The critical coupling of a confined well in three dimensions

(a) A particle in three dimensions is kept in r < 1, with ∂ψ/∂n = −4ψ at r = 1. It has H = p² − λv, with ħ = 1 and v = 1 − r. Enclose the coupling λ₁ above which it has a negative level.
(b) As in (a), with v = 1 − r².

Bounds are rounded outwards (lower ones down, upper ones up), and β is rounded up. Gaps and percentages come from the rounded numbers as printed.

(a) The lowest state f is radial. Here ∇²f = f″ + 2f′/r, with weight r². The wall sets f′(1) = −4f(1). Let G invert f ↦ −∇²f; here Grⁿ = ((n + 6)/4 − rⁿ⁺²)/((n + 2)(n + 3)). Then 1/λ₁ is the top eigenvalue of the positive Birman–Schwinger operator K = Gv. The trace of K is (Gv)(0) = 1/4 − 7/48 = 5/48, so λ₁ ≥ 48/5 = 9.6.

For f > 0 and g = Kf, −∇²g = vf, so Barta's inequality and the Rayleigh quotient of g give inf f/g ≤ λ₁ ≤ ∫vfg/∫vg². Integrals use ∫rⁿ = 1/(n + 3) with the weight.

With f = 3 − 2r², vf = 3 − 3r − 2r² + 2r³ and g = (1/240)h, where h = 63 − 120r² + 60r³ + 24r⁴ − 16r⁵.
  (63 − 120r² + 60r³ + 24r⁴ − 16r⁵)(f/g − 34/3) = 6 + 880r² − 680r³ − 272r⁴ + 544r⁵/3 = (544/3)r³(r − 3/4)² + r²(880 − 782r) + 6 ≥ 0
  ∫vfh = 63 − 189/4 − 486/5 + 111 + 132/7 − 60 + 40/3 + 8 − 32/11 = 31561/4620
  ∫vh² = 1323 − 3969/4 − 3024 + 3780 + 9864/7 − 4230 + 1584 + 888 − 8064/11 + 48 + 1024/13 − 128/7 = 453595/4004
So λ₁ ≥ 34/3 > 11.33 and λ₁ ≤ 240·(31561/4620)/(453595/4004) < 14.48.

By the trace, K's other eigenvalues are at most 5/48 − 453595/6564688 ≤ 0.036 = β. This f has ∫vf² = 3 − 9/4 − 12/5 + 2 + 4/7 − 1/2 = 59/140, and Temple's inequality for K gives λ₁ ≥ (∫vfg − β∫vf²)/(∫vg² − β∫vfg) = (31561/1108800 − 0.036·(59/140))/(90719/46126080 − 0.036·(31561/1108800)) > 14.11.

So 14.11 ≤ λ₁ ≤ 14.48, a gap of 2.6% of λ₁ itself. Numerically (uncertified) λ₁ ≈ 14.394. On the same scale the lower bounds 9.60, 11.33 and 14.11 miss it by 33%, 21% and 2.0%, and the upper by 0.60%.

(b) The trace of K is (Gv)(0) = 1/4 − 1/10 = 3/20, so λ₁ ≥ 20/3 > 6.666.

With f = 3 − 2r², vf = 3 − 5r² + 2r⁴ and g = (1/84)h, where h = 31 − 42r² + 21r⁴ − 4r⁶.
  (31 − 42r² + 21r⁴ − 4r⁶)(f/g − 65/8) = 1/8 + 693r²/4 − 1365r⁴/8 + 65r⁶/2 = r²(1 − r²)(1105/8 − 65r²/2) + 281r²/8 + 1/8 ≥ 0
  ∫vfh = 31 − 281/5 + 335/7 − 67/3 + 62/11 − 8/13 = 80252/15015
  ∫vh² = 961/3 − 713 + 810 − 5078/9 + 2789/11 − 945/13 + 184/15 − 16/17 = 4954472/109395
So λ₁ ≥ 65/8 = 8.125 and λ₁ ≤ 84·(80252/15015)/(4954472/109395) < 9.914.

By the trace, K's other eigenvalues are at most 3/20 − 619309/6139278 ≤ 0.05 = β. This f has ∫vf² = 3 − 21/5 + 16/7 − 4/9 = 202/315, and Temple's inequality for K gives λ₁ ≥ (∫vfg − β∫vf²)/(∫vg² − β∫vfg) = (20063/315315 − 0.05·(202/315))/(619309/96486390 − 0.05·(20063/315315)) > 9.750.

So 9.750 ≤ λ₁ ≤ 9.914, a gap of 1.7% of λ₁ itself. Numerically (uncertified) λ₁ ≈ 9.8754. On the same scale the lower bounds 6.666, 8.125 and 9.750 miss it by 32%, 18% and 1.3%, and the upper by 0.39%.